An electron in a layer with a magnetic field and Neumann walls: local-energy bounds

In effective atomic units, H = −½ d²/dz² + 2(z − 0.5)² acts in the 1D continuum region 0 < z < 1, with ∂ψ/∂z = 0 at z = 0 and ∂ψ/∂z = 0 at z = 1. A magnetic field B = 2 lies in the plane of the walls, and the momentum along them centres its parabola at z = 0.5. Bound E, the lowest level, from both sides.

Bounds, including intermediate ones, are rounded outwards (lower ones down, upper ones up). Gaps and shortfalls come from the printed numbers.

Since 0.5 − 2z + 2z² ≥ 0, and the lowest level without it is at least 0, E ≥ 0.

Put z = x and write ψ = f(x). On 0 < x < 1,
  Hf = [−f″ + (1 − 4x + 4x²)f]/2.
The boundary conditions are f′(0) = 0 and f′(1) = 0. If f > 0 inside, E lies between the extremes of the local energy e = Hf/f (Barta).

The simplest choice is f = 1. Then e = (1 − 4x + 4x²)/2, which is least near x = 0.50 and greatest at x = 0, so −0.001 ≤ E ≤ 0.501.

Degree 4 allows:
  f = 3 + x² − 2x³ + x⁴,
  f′ = 2x − 6x² + 4x³,
  f″ = 2 − 12x + 12x²,
  e = (1 + x² − 6x³ + 13x⁴ − 12x⁵ + 4x⁶)/(6 + 2x² − 4x³ + 2x⁴).
Expand both polynomials in x^j(1 − x)^(6 − j):
j | numerator | denominator | ratio
0 | 1 | 6 | 0.1667
1 | 6 | 36 | 0.1667
2 | 16 | 92 | 0.1739
3 | 18 | 124 | 0.1452
4 | 16 | 92 | 0.1739
5 | 6 | 36 | 0.1667
6 | 1 | 6 | 0.1667
The denominators are positive, so f has no other zero and e is a weighted mean of the ratios. Rows 3 and 2, rounded outwards, prove 0.1451 ≤ E ≤ 0.1740. Subdivision sharpens that to 0.1632 ≤ E ≤ 0.1672, with e least near x = 0.50.

Degree 6 does better:
  f = 48 + 16x² − 31x³ + 13x⁴ + 3x⁵ − x⁶,
  f′ = 32x − 93x² + 52x³ + 15x⁴ − 6x⁵,
  f″ = 32 − 186x + 156x² + 60x³ − 30x⁴,
  e = (16 − 6x + 52x² − 155x³ + 231x⁴ − 173x⁵ + 39x⁶ + 16x⁷ − 4x⁸)/(96 + 32x² − 62x³ + 26x⁴ + 6x⁵ − 2x⁶).
Expand both polynomials in x^j(1 − x)^(8 − j):
j | numerator | denominator | ratio
0 | 16 | 96 | 0.16667
1 | 122 | 768 | 0.15885
2 | 458 | 2720 | 0.16838
3 | 927 | 5506 | 0.16836
4 | 1146 | 6916 | 0.16570
5 | 927 | 5506 | 0.16836
6 | 458 | 2720 | 0.16838
7 | 122 | 768 | 0.15885
8 | 16 | 96 | 0.16667
Rows 1 and 2, rounded outwards, prove 0.15885 ≤ E ≤ 0.16839. Subdivision sharpens that to 0.16399 ≤ E ≤ 0.16704, with e least near x = 0.89.

The next level is Δ ≈ 5.04 higher. Polynomials fitted to flatten e about a numerical solution's energy, checked exactly, give:
degree | lower | upper | gap/Δ | seconds
2 | −0.01 | 0.51 | 0.10 | 0.003
4 | 0.1641 | 0.1668 | 5.4e-4 | 0.008
6 | 0.16529 | 0.16595 | 1.3e-4 | 0.01
8 | 0.1656097 | 0.1656115 | 3.6e-7 | 0.02

At E ≈ 0.1656 the eigenfunction's series begins 1 + 0.334x² − 0.667x³ + 0.352x⁴ − 0.0892x⁵, and f/48 begins 1 + 0.333x² − 0.646x³ + 0.271x⁴ + 0.0625x⁵. The printed f of degree 6 has ⟨z⟩ ≈ 0.5000, against 0.5000 for the eigenfunction (both uncertified). Its bounds are 6.1e-4 Δ apart, while its mean energy is only 9.4e-9 Δ above E (from unrounded values). The comparison bound falls short of the best upper bound by 0.033 Δ (potential's minimum).

Local-energy bounds on the same level with ∂ψ/∂z = −σψ at z = 1:
σ | lower | upper
0 | 0.1656 | 0.1657
1 | 0.5292 | 0.5293
10 | 1.1811 | 1.1812
∞ (ψ = 0) | 1.3989 | 1.3990